A trapped atom with Weyl spin–orbit coupling

A spin-½ particle in three continuum dimensions has H = ½p² + ½r² + 0.75σ·p + 0.1σ·L, with Pauli matrices σ and ħ = m = 1. Enclose E, the third level of total angular momentum J = 5/2.

Bounds, including intermediate ones, are rounded outwards (lower ones down, upper ones up). Relative gaps and percentages come from the printed numbers.

The oscillator states (n, ℓ) in this sector have ℓ = 2 or 3, and energy 2n + ℓ + 3/2. On them σ·L = 2 and −4. The term in σ·p joins (n, 2) to (n, 3), with the squared element 0.5625(n + 7/2), and (n, 3) to (n + 1, 2), with 0.5625(n + 1). The sector is a chain with energies aᵢ and bonds bᵢ from i to i + 1:
i | n, ℓ | aᵢ | bᵢ²
0 | 0, 2 | 3.7 | 63/32
1 | 0, 3 | 4.1 | 0.5625
2 | 1, 2 | 5.7 | 81/32
3 | 1, 3 | 6.1 | 1.125
4 | 2, 2 | 7.7 | 99/32
5 | 2, 3 | 8.1 | 1.6875
6 | 3, 2 | 9.7 | 3.65625
7 | 3, 3 | 10.1 | 2.25
8 | 4, 2 | 11.7 | 4.21875
9 | 4, 3 | 12.1 | 2.8125
10 | 5, 2 | 13.7 | 4.78125
11 | 5, 3 | 14.1 | 3.375

Cutting the chain gives upper bounds. For lower bounds, Cauchy–Schwarz trades each bond b of the tail for shifts −w and −b²/w of its two sites. If the tail then stays above ε, there are at most as many levels below ε as negative pivots dᵢ = aᵢ − ε − bᵢ²/dᵢ₊₁.

Keep 5 sites, with w alternating between 1.4 and 0.56 from b₄ on. Site 5 becomes 8.1 − 0.56 − (99/32)/1.4 ≥ 5.330, and site 6 becomes 9.7 − 1.4 − 1.6875/0.56 ≥ 5.286. Every two sites these rise by 1.6 and 1.0. At ε = 5.282:
  d₄ = 2.418 − 1.4 ≈ 1.018
  d₃ = 0.818 − 1.125/1.018 ≈ −0.2871
  d₂ = 0.418 + (81/32)/0.2871 ≈ 9.23
  d₁ = −1.182 − 0.5625/9.23 ≈ −1.2429
  d₀ = −1.582 + (63/32)/1.2429 ≈ 0.0020
With two negative pivots, E ≥ 5.282. The plain cut at ε = 5.353 has
  d₄ = 2.347
  d₃ = 0.747 − 1.125/2.347 ≈ 0.267665
  d₂ = 0.347 − (81/32)/0.267665 ≈ −9.1098
  d₁ = −1.253 + 0.5625/9.1098 ≈ −1.191253
  d₀ = −1.653 + (63/32)/1.191253 ≈ −0.00033
With three negative pivots, E ≤ 5.353.

Keep 10 sites, with w alternating between 0.36 and 0.57 from b₉ on. Site 10 becomes 13.7 − 0.57 − 2.8125/0.36 ≥ 5.3175000, and site 11 becomes 14.1 − 0.36 − 4.78125/0.57 ≥ 5.3518421. Every two sites these rise by 0.44 and 1.0. At ε = 5.2900149:
  d₉ = 6.8099851 − 0.36 ≈ 6.449985
  d₈ = 6.4099851 − 4.21875/6.449985 ≈ 5.755914
  d₇ = 4.8099851 − 2.25/5.755914 ≈ 4.4190828
  d₆ = 4.4099851 − 3.65625/4.4190828 ≈ 3.58260753
  d₅ = 2.8099851 − 1.6875/3.58260753 ≈ 2.33895946
  d₄ = 2.4099851 − (99/32)/2.33895946 ≈ 1.08728154
  d₃ = 0.8099851 − 1.125/1.08728154 ≈ −0.22470551
  d₂ = 0.4099851 + (81/32)/0.22470551 ≈ 11.674729
  d₁ = −1.1900149 − 0.5625/11.674729 ≈ −1.23819589
  d₀ = −1.5900149 + (63/32)/1.23819589 ≈ 0.000000069
With two negative pivots, E ≥ 5.2900149. The plain cut at ε = 5.2900177 has
  d₉ = 6.8099823
  d₈ = 6.4099823 − 4.21875/6.81 ≈ 5.79049
  d₇ = 4.8099823 − 2.25/5.79049 ≈ 4.421414
  d₆ = 4.4099823 − 3.65625/4.421414 ≈ 3.583041
  d₅ = 2.8099823 − 1.6875/3.583041 ≈ 2.3390136
  d₄ = 2.4099823 − (99/32)/2.3390136 ≈ 1.0873094
  d₃ = 0.8099823 − 1.125/1.0873094 ≈ −0.2246818
  d₂ = 0.4099823 + (81/32)/0.2246818 ≈ 11.67591
  d₁ = −1.1900177 − 0.5625/11.67591 ≈ −1.2381938
  d₀ = −1.5900177 + (63/32)/1.2381938 ≈ −0.000000047
With three negative pivots, E ≤ 5.2900177.

In exact arithmetic, with gaps relative to the oscillator energy 1:
sites | first w | lower | upper | relative gap | seconds
3 | 2.2 | 4.1 | 6.2 | 2.1 | 0.04
4 | 1.1 | 5.06 | 5.42 | 0.36 | 0.04
5 | 1.4 | 5.282 | 5.353 | 0.071 | 0.03
6 | 0.48 | 5.289 | 5.308 | 0.019 | 0.03
8 | 0.4 | 5.29000 | 5.29043 | 4.3e-4 | 0.03
10 | 0.36 | 5.2900149 | 5.2900177 | 2.8e-6 | 0.03
12 | 0.35 | 5.2900149354 | 5.2900149438 | 8.4e-9 | 0.04

The eigenstate's weights on sites 0 to 9 are about 0.3363, 0.4319, 0.0018, 0.0893, 0.0850, 0.0481, 0.0063, 0.0012, 8.0e-5 and 8.1e-6 (uncertified). Second-order perturbation theory from site 2 gives 5.7 + 0.5625/1.6 − (81/32)/0.4 ≈ −0.277, which is below the best lower bound by 557% of 1.

The lowest level at four values of J:
J | without σ·p | lower | upper
1/2 | 1.5 | 0.81606 | 0.81607
3/2 | 2.6 | 1.58422 | 1.58423
5/2 | 3.7 | 2.38519 | 2.38520
7/2 | 4.8 | 3.20585 | 3.20586
Of these, J = 1/2 is the lowest.